Order of two Bloch levels at M in a hexagonal lattice with space group P31m

A particle in the infinite continuum has H = −∇² + V, with

V = −0.6 C₁ − 0.2 C₂ − 0.1 C₃
C₁ = cos z
C₂ = [cos x + cos y + cos(x − y)] cos z
C₃ = sin(2x − y + z) − sin(x − 2y − z) − sin(x + y − z)

The coordinates are the phases bᵢ·r of the cell's reciprocal basis, so ∇² = ∂x² + ∂x∂y + ∂y² + 0.5∂z², with energies in units of ħ²b₁²/2m. Reciprocal vectors G = (h, j, l) have integer entries, and |G|² = h² + hj + j² + 0.5l².

At Bloch vector k = (1/2, 0, 0), sector A is even under (x, y, z) → (−x, −x + y, z). Sector B is odd under (−x, −x + y, z). Bound their lowest levels, E_A and E_B, and Δ = E_B − E_A.

Bounds are rounded outwards (lower ones down, upper ones up), and each term in a sum's upper bound is rounded up. Percentages, and bounds on Δ for this V, come from the printed numbers.

Term by term V ≥ −(0.6×1 + 0.2×3 + 0.1×3) = −1.5, and subdividing the cell proves V ≥ v = −1.24.

Sector A has symmetrized waves of kinetic energy 0.25, 0.75, 0.75, …, of which ten are needed.

function | kinetic energy t | mean square
f₁ = cos(x/2) | 0.25 | 1/2
f₂ = cos(x/2) cos z | 0.75 | 1/4
f₃ = cos(x/2 − y + z) | 1.25 | 1/2
f₄ = cos(x/2 − y − z) | 1.25 | 1/2
f₅ = cos(3x/2 − y + z) + cos(x/2 + y − z) | 2.25 | 1
f₆ = sin(3x/2 − y + z) − sin(x/2 + y − z) | 2.25 | 1
f₇ = cos(3x/2 − y − z) + cos(x/2 + y + z) | 2.25 | 1
f₈ = cos(3x/2) cos z | 2.75 | 1/4
f₉ = sin(3x/2 − 2y − z) + sin(x/2 − 2y − z) | 3.75 | 1
f₁₀ = sin(5x/2 − y + z) − sin(3x/2 + y − z) | 5.25 | 1

C₁f₁ = f₂
C₂f₁ = (1/2) f₂ + (1/2) f₃ + (1/2) f₄ + (1/4) f₅ + (1/4) f₇ + (1/2) f₈
C₃f₁ = (1/2) f₆ − (1/2) f₉ + (1/2) f₁₀
Vf₁ = −0.7 f₂ − 0.1 f₃ − 0.1 f₄ − 0.05 f₅ − 0.05 f₆ − 0.05 f₇ − 0.1 f₈ + 0.05 f₉ − 0.05 f₁₀

So f₁ has energy θ = 0.25, and squared couplings (after normalization) w₂ = 0.7²/2 = 0.245, w₃ = 0.1² = 0.01, w₄ = 0.1² = 0.01, w₅ = 0.05²×2 = 0.005, w₆ = 0.05²×2 = 0.005, w₇ = 0.05²×2 = 0.005, w₈ = 0.1²/2 = 0.005, w₉ = 0.05²×2 = 0.005 and w₁₀ = 0.05²×2 = 0.005. W = V − v is nonnegative with mean 1.24 in f₁, so Cauchy–Schwarz gives W ≥ |Wf₁⟩⟨Wf₁|/⟨f₁, Wf₁⟩ (Aronszajn). This rank-one term lifts the lowest level of −∇² + v from −0.99 to at least E, for any E between that and the next level, −0.49, at which Σ w/(t + v − E) ≤ 1.24²/(E + 0.99) − 1.24. At E = −0.59 the left side is 0.245/0.1 + 0.02/0.6 + 0.015/1.6 + 0.005/2.1 + 0.005/3.1 + 0.005/4.6 ≤ 2.450 + 0.034 + 0.010 + 0.003 + 0.002 + 0.002 = 2.501 and the right is at least 2.604, so E_A ≥ −0.59. V averages 0 in f₂, so f₁ + u f₂ has energy (0.25 − 0.7 u + 0.375 u²)/(1 + 0.5 u²), and u = 0.87 gives E_A ≤ −0.05.

Sector B starts at t = 0.25, 0.75, 0.75, …, of which eight are needed.

function | t | mean square
g₁ = sin(x/2) | 0.25 | 1/2
g₂ = sin(x/2) cos z | 0.75 | 1/4
g₃ = cos(3x/2 − y + z) − cos(x/2 + y − z) | 2.25 | 1
g₄ = sin(3x/2 − y + z) + sin(x/2 + y − z) | 2.25 | 1
g₅ = sin(3x/2 − y − z) + sin(x/2 + y + z) | 2.25 | 1
g₆ = sin(3x/2) cos z | 2.75 | 1/4
g₇ = cos(3x/2 − 2y − z) − cos(x/2 − 2y − z) | 3.75 | 1
g₈ = cos(5x/2 − y + z) − cos(3x/2 + y − z) | 5.25 | 1

C₁g₁ = g₂
C₂g₁ = −(1/2) g₂ + (1/4) g₄ + (1/4) g₅ + (1/2) g₆
C₃g₁ = (1/2) g₃ + (1/2) g₇ − (1/2) g₈
Vg₁ = −0.5 g₂ − 0.05 g₃ − 0.05 g₄ − 0.05 g₅ − 0.1 g₆ − 0.05 g₇ + 0.05 g₈

Here θ = 0.25, and w₂ = 0.5²/2 = 0.125, w₃ = 0.05²×2 = 0.005, w₄ = 0.05²×2 = 0.005, w₅ = 0.05²×2 = 0.005, w₆ = 0.1²/2 = 0.005, w₇ = 0.05²×2 = 0.005 and w₈ = 0.05²×2 = 0.005. Now W has mean 1.24, and E = −0.55 lies between −0.99 and −0.49. The sum is 0.125/0.06 + 0.015/1.56 + 0.005/2.06 + 0.005/3.06 + 0.005/4.56 ≤ 2.084 + 0.010 + 0.003 + 0.002 + 0.002 = 2.101, against 1.24²/0.44 − 1.24 ≥ 2.254, so E_B ≥ −0.55. V averages 0 in g₂, so g₁ + u g₂ has energy (0.25 − 0.5 u + 0.375 u²)/(1 + 0.5 u²), and u = 0.73 gives E_B ≤ 0.07.

So far −0.5 ≤ Δ ≤ 0.66, which leaves the order open. Now let P project on a sector's n functions of least kinetic energy, listed above or not. Ritz's upper bound ignores the rest. Schur's lower bound keeps the couplings to them, but lowers V to −1.24 among them. Aronszajn's lowers W = V + 1.24 ≥ 0 to WP(PWP)⁻¹PW, and also bounds the second level, which Temple's inequality needs.

sector | n | Ritz (upper) | Schur | Aronszajn | Temple | (upper − best lower)/splitting | time
A | 1 | 0.25 | −0.75 | −0.59 | no bound | 501% | 4 ms
A | 5 | −0.06 | −0.30 | −0.22 | no bound | 96% | 6 ms
A | 11 | −0.086 | −0.152 | −0.141 | −0.249 | 33% | 6 ms
A | 26 | −0.1178 | −0.1242 | −0.1238 | −0.1522 | 3.6% | 10 ms
A | 58 | −0.12229 | −0.12264 | −0.12263 | −0.12564 | 0.20% | 19 ms
A | 133 | −0.1225765 | −0.1225796 | −0.1225796 | −0.1226318 | 0.0019% | 62 ms
B | 1 | 0.25 | −0.64 | −0.55 | no bound | 478% | 4 ms
B | 3 | 0.067 | 0.026 | 0.029 | −0.039 | 23% | 4 ms
B | 12 | 0.0512 | 0.0417 | 0.0424 | 0.0194 | 5.3% | 5 ms
B | 30 | 0.0460 | 0.0446 | 0.0446 | 0.0375 | 0.84% | 9 ms
B | 67 | 0.044933 | 0.044921 | 0.044921 | 0.044785 | 0.0072% | 18 ms
B | 148 | 0.04492256 | 0.04492232 | 0.04492232 | 0.04491796 | 0.00014% | 61 ms

Hence 0.16749882 ≤ Δ ≤ 0.16750216, and A is lower. Among all the levels at this k (uncertified), E_A is band 1 and E_B is band 2.

First-order perturbation theory gives Δ = 0, missing the splitting. Second order gives 0.25 − 0.245/0.5 − 0.02/1 − 0.015/2 − 0.005/2.5 − 0.005/3.5 − 0.005/5 ≈ −0.272 for A, which is provably too low, by about 89% of |Δ|. For B it gives 0.25 − 0.125/0.5 − 0.015/2 − 0.005/2.5 − 0.005/3.5 − 0.005/5 ≈ −0.012, which is provably too low, by about 34% of |Δ|.

With λV in place of V, the two unrounded second-order sums predict Δ ≈ 0.26 λ².

λ | predicted | certified Δ
−1 | 0.260 | [0.167, 0.168]
0.25 | 0.0163 | [0.0154, 0.0155]
0.5 | 0.0650 | [0.0546, 0.0547]
1 | 0.260 | [0.167, 0.168]
2 | 1.04 | [0.442, 0.443]
4 | 4.16 | [0.967, 0.968]